Bazley's projection for a perturbed Coulomb problem in three dimensions

(a) A particle in three dimensions has H = −∇² + V with V = V₀ + P, V₀ = −4/r and P = r/(2(r + 1)) (ħ²/2m = 1). E₀ is its lowest energy. Bound E₀ from below using only matrix elements of 1/P.
(b) As in (a), with P = r/(2(r + 2)).
(c) As in (a), with P = r/(2(r + 4)).

Bounds are rounded outwards (lower ones down, upper ones up). Gaps and percentages come from the rounded numbers as printed.

(a) The ground state has no node, so work among radial states. Here ∇²ψ = ψ″ + 2ψ′/r, with weight r².

With V₀ alone the levels are eₙ = −4/(n + 1)², so E₀ ≥ −4. As P > 0, Cauchy–Schwarz gives P ≥ Σ|φᵢ⟩(M⁻¹)ᵢⱼ⟨φⱼ| over the first few eigenfunctions, with Mᵢⱼ = (φᵢ, φⱼ/P). This leaves all other levels unmoved. Here 1/P = 2 + 2/r. In units of ‖φ₀‖², the weighted integral of rⁿe^(−kr) is 32(n + 2)!/k^(n + 3).

Start with φ₀ = e^(−2r):
  M₀₀ = ∫(2/r + 2)e^(−4r) = 4 + 2 = 6
The lowest level moves to −4 + 1/6 = −23/6, which is under e₁ = −1 and so bounds E₀.

Add φ₁ = (1 − r)e^(−r), of energy −1 and squared norm 8:
  M₀₁ = ∫(2/r − 2r)e^(−3r) = 64/9 − 128/27 = 64/27
  M₁₁ = ∫(2/r − 2 − 2r + 2r²)e^(−2r) = 16 − 16 − 24 + 48 = 24
On this span the operator is diag(e) + M⁻¹diag(‖φ‖²) = [[−48253/12610, −864/6305], [−108/6305, −4118/6305]]. Its characteristic equation 12610E² + 56489E + 31486 = 0 has no root below −3.828, which is under e₂ = −4/9 and so bounds E₀.

Upper bound. Take ψ = (1 + r)φ with φ = e^(−8r/3), where the prefactor cancels the denominator of P. Averaging over the normalized φ², ⟨rⁿ⁺¹⟩/⟨rⁿ⟩ = 3(n + 3)/16, so ⟨1/r⟩ = 8/3, ⟨r⟩ = 9/16 and ⟨r²⟩ = 27/64. Then
  norm = ⟨r² + 2r + 1⟩ = 27/64 + 9/8 + 1 = 163/64
  kinetic = ⟨64r²/9 + 80r/9 + 25/9⟩ = 3 + 5 + 25/9 = 97/9
  potential = ⟨r²/2 − 7r/2 − 8 − 4/r⟩ = 27/128 − 63/32 − 8 − 32/3 = −7843/384
and E₀ ≤ (97/9 − 7843/384)/(163/64) = −11113/2934 < −3.787.

So −3.828 ≤ E₀ ≤ −3.787, a gap of 21% of the shift that P causes (0.198). Numerically (uncertified) E₀ ≈ −3.8024. On the same scale the lower bounds −4.000, −3.834 and −3.828 miss it by 100%, 16% and 13%, and the upper by 7.8%.

(b) With V₀ alone the levels are eₙ = −4/(n + 1)², so E₀ ≥ −4. Here 1/P = 2 + 4/r.

Start with φ₀ = e^(−2r):
  M₀₀ = ∫(4/r + 2)e^(−4r) = 8 + 2 = 10
The lowest level moves to −4 + 1/10 = −39/10, which is under e₁ = −1 and so bounds E₀.

Add φ₁ = (1 − r)e^(−r), of energy −1 and squared norm 8:
  M₀₁ = ∫(4/r − 2 − 2r)e^(−3r) = 128/9 − 128/27 − 128/27 = 128/27
  M₁₁ = ∫(4/r − 6 + 2r²)e^(−2r) = 32 − 48 + 48 = 32
On this span the operator is diag(e) + M⁻¹diag(‖φ‖²) = [[−26383/6778, −432/3389], [−54/3389, −9911/13556]]. Its characteristic equation 27112E² + 125354E + 77101 = 0 has no root below −3.894, which is under e₂ = −4/9 and so bounds E₀.

Upper bound. Take ψ = (2 + 5r/3 + r²/3)φ with φ = e^(−8r/3), where the prefactor cancels the denominator of P. Averaging over the normalized φ², ⟨rⁿ⁺¹⟩/⟨rⁿ⟩ = 3(n + 3)/16, so ⟨1/r⟩ = 8/3, ⟨r⟩ = 9/16, ⟨r²⟩ = 27/64, ⟨r³⟩ = 405/1024 and ⟨r⁴⟩ = 3645/8192. Then
  norm = ⟨r⁴/9 + 10r³/9 + 37r²/9 + 20r/3 + 4⟩ = 405/8192 + 225/512 + 111/64 + 15/4 + 4 = 81701/8192
  kinetic = ⟨64r⁴/81 + 544r³/81 + 1684r²/81 + 748r/27 + 121/9⟩ = 45/128 + 85/32 + 421/48 + 187/12 + 121/9 = 47009/1152
  potential = ⟨r⁴/18 − 59r²/18 − 139r/9 − 80/3 − 16/r⟩ = 405/16384 − 177/128 − 139/16 − 80/3 − 128/3 = −3901633/49152
and E₀ ≤ (47009/1152 − 3901633/49152)/(81701/8192) < −3.8675.

So −3.8940 ≤ E₀ ≤ −3.8675, a gap of 21% of the shift that P causes (0.128). Numerically (uncertified) E₀ ≈ −3.87238. On the same scale the lower bounds −4.0000, −3.9000 and −3.8940 miss it by 100%, 22% and 17%, and the upper by 3.8%.

(c) With V₀ alone the levels are eₙ = −4/(n + 1)², so E₀ ≥ −4. Here 1/P = 2 + 8/r.

Start with φ₀ = e^(−2r):
  M₀₀ = ∫(8/r + 2)e^(−4r) = 16 + 2 = 18
The lowest level moves to −4 + 1/18 = −71/18, which is under e₁ = −1 and so bounds E₀.

Add φ₁ = (1 − r)e^(−r), of energy −1 and squared norm 8:
  M₀₁ = ∫(8/r − 6 − 2r)e^(−3r) = 256/9 − 128/9 − 128/27 = 256/27
  M₁₁ = ∫(8/r − 14 + 4r + 2r²)e^(−2r) = 64 − 112 + 48 + 48 = 48
On this span the operator is diag(e) + M⁻¹diag(‖φ‖²) = [[−138893/35270, −1728/17635], [−216/17635, −28709/35270]]. Its characteristic equation 70540E² + 335204E + 226027 = 0 has no root below −3.939, which is under e₂ = −4/9 and so bounds E₀.

Upper bound. Take ψ = (4 + r)φ with φ = e^(−9r/4), where the prefactor cancels the denominator of P. Averaging over the normalized φ², ⟨rⁿ⁺¹⟩/⟨rⁿ⟩ = 2(n + 3)/9, so ⟨1/r⟩ = 9/4, ⟨r⟩ = 2/3 and ⟨r²⟩ = 16/27. Then
  norm = ⟨r² + 8r + 16⟩ = 16/27 + 16/3 + 16 = 592/27
  kinetic = ⟨81r²/16 + 36r + 64⟩ = 3 + 24 + 64 = 91
  potential = ⟨r²/2 − 2r − 32 − 64/r⟩ = 8/27 − 4/3 − 32 − 144 = −4780/27
and E₀ ≤ (91 − 4780/27)/(592/27) = −2323/592 < −3.92398.

So −3.93900 ≤ E₀ ≤ −3.92398, a gap of 20% of the shift that P causes (0.0754). Numerically (uncertified) E₀ ≈ −3.924585. On the same scale the lower bounds −4.00000, −3.94445 and −3.93900 miss it by 100%, 26% and 19%, and the upper by 0.80%.